Electron capture from hydrogen (n = 2) into P¹⁴⁺ (n = 17)

An electron in ℝ³ has H = −½Δ − 15/r_A − 1/r_B in atomic units, with A and B fixed R apart. In ξ = (r_A+r_B)/R and η = (r_B−r_A)/R, the level 18wσ of PH¹⁵⁺ has axial angular momentum m = 0, no node in ξ and 17 nodes in η, and 19xσ has one more in η (the names are those of the united atom). How close do their energies E come for 45 ≤ R ≤ 60?

Bounds are rounded outwards (lower ones down, upper ones up). Percentages and the tables' bounds on the gap come from the printed numbers.

A's n = 17 parabolic state with n₁ = 0, n₂ = 16 has E ≈ −0.3893 − 1/R − 136/(5R²) − 801.5/R³, and B's n = 2 state with n₂ = 1 has E ≈ −1/8 − 15/R − 45/R² − 90/R³. To order 1/R these uncertified curves meet at 14/(611/2312) = 53.0, and with all their terms at 53.3. Their combinations have 16 + 1 = 17 or 18 nodes in η.

With E = −2p²/R², 2r_Ar_B(H−E) is the sum of X = −∂(ξ²−1)∂ + p²(ξ²−1) − 16Rξ on ξ > 1 and Y = −∂(1−η²)∂ + p²(1−η²) − 14Rη on |η| < 1. Both levels use X's lowest eigenvalue α, with Y's 18th or 19th β. Those never coincide, so 18wσ and 19xσ can't cross. As α + β grows with p and vanishes at a level, the level is above a trial energy exactly when α + β > 0 there. On Laguerre and Legendre series, X and Y are diagonal plus a sum of squares. Dropping the squares beyond a cut gives exact floors under α and β, and zeroing the coefficients beyond it gives ceilings.
At R = 52.7 and p = 24.5, 18wσ has α ≤ −814 and β ≤ 812, so α + β ≤ −2, and 19xσ has α ≥ −814.5 and β ≥ 816.9, so α + β ≥ 2.4. In Y, 600.3(1−η²) − 737.8η crests at η = −0.61 with the value 827.0, 15.3 above 18wσ's β ≈ 811.7, so the electron has to tunnel from B to A.

At 52.7, cuts at N Laguerre and L Legendre terms give:
N | L | 18wσ | 19xσ | apart by at least | time
4 | 32 | [−0.860, −0.419] | [−0.785, −0.386] | overlap | 20 ms
4 | 35 | [−0.675, −0.430] | [−0.587, −0.407] | overlap | 20 ms
4 | 38 | [−0.483, −0.432] | [−0.439, −0.422] | overlap | 30 ms
4 | 41 | [−0.4384, −0.4345] | [−0.4297, −0.4273] | 0.0048 | 20 ms
4 | 45 | [−0.43551, −0.43533] | [−0.42833, −0.42799] | 0.007 | 30 ms
5 | 49 | [−0.43535, −0.43534] | [−0.42801, −0.42800] | 0.00733 | 30 ms

From 45 to 60 the two trade places. The last column has each one's probability (uncertified) of being on B's side of the crest in Y's potential.
R | 18wσ | 19xσ | gap ≤ | on B
45 | [−0.482, −0.481] | [−0.445, −0.444] | 0.038 | 0.57, 0.19
48 | [−0.464, −0.463] | [−0.440, −0.439] | 0.025 | 0.77, 0.20
51 | [−0.445, −0.444] | [−0.434, −0.433] | 0.012 | 0.63, 0.31
52.7 | [−0.435341, −0.435340] | [−0.428006, −0.428005] | 0.00734 | 0.29, 0.65
54 | [−0.4312, −0.4311] | [−0.4219, −0.4218] | 0.0094 | 0.07, 0.86
57 | [−0.426, −0.425] | [−0.406, −0.405] | 0.021 | <0.01, 0.92
60 | [−0.422, −0.421] | [−0.391, −0.390] | 0.032 | <0.01, 0.89

A table says nothing between its rows, but the product RE falls as R grows, by the virial theorem. So on a stretch [x, y] the gap is at least (y × 19xσ's floor at y − x × 18wσ's ceiling at x)/y. For instance,
on [56.5, 60], (56.5×0.426 − 60×0.391)/60 ≥ 0.0101;
on [54.8, 56.5], (54.8×0.429 − 56.5×0.409)/56.5 ≥ 0.00709;
on [53.87, 54.8], (53.87×0.4314 − 54.8×0.4176)/54.8 ≥ 0.00647;
on [52.84, 53.29], (52.84×0.4347 − 53.29×0.4255)/53.29 ≥ 0.00552;
on [52.41, 52.84], (52.41×0.4365 − 52.84×0.4275)/52.84 ≥ 0.00544;
on [51.89, 52.41], (51.89×0.4391 − 52.41×0.4292)/52.41 ≥ 0.00554;
on [47.3, 49.5], (47.3×0.468 − 49.5×0.437)/49.5 ≥ 0.0102;
on [45, 47.3], (45×0.481 − 47.3×0.442)/47.3 ≥ 0.0156.
11 stretches prove a gap of at least 0.00500, 20 stretches (0.8 s) prove 0.00670, and 41 stretches (1.9 s) prove 0.00720. So the least gap is in [0.00720, 0.00734], which fixes it to 1.9%; its top end is 5.9% of hydrogen's n = 2 binding energy.

The slopes of the two series differ by 14/R² + 35.6/R³ − 2134/R⁴ = 0.00501 at R = 52.7. With that, Landau–Zener theory (no bound) gives even odds of capture in one passage at the radial speed π(0.00734)²/(2 ln 2 × 0.00501) = 0.024.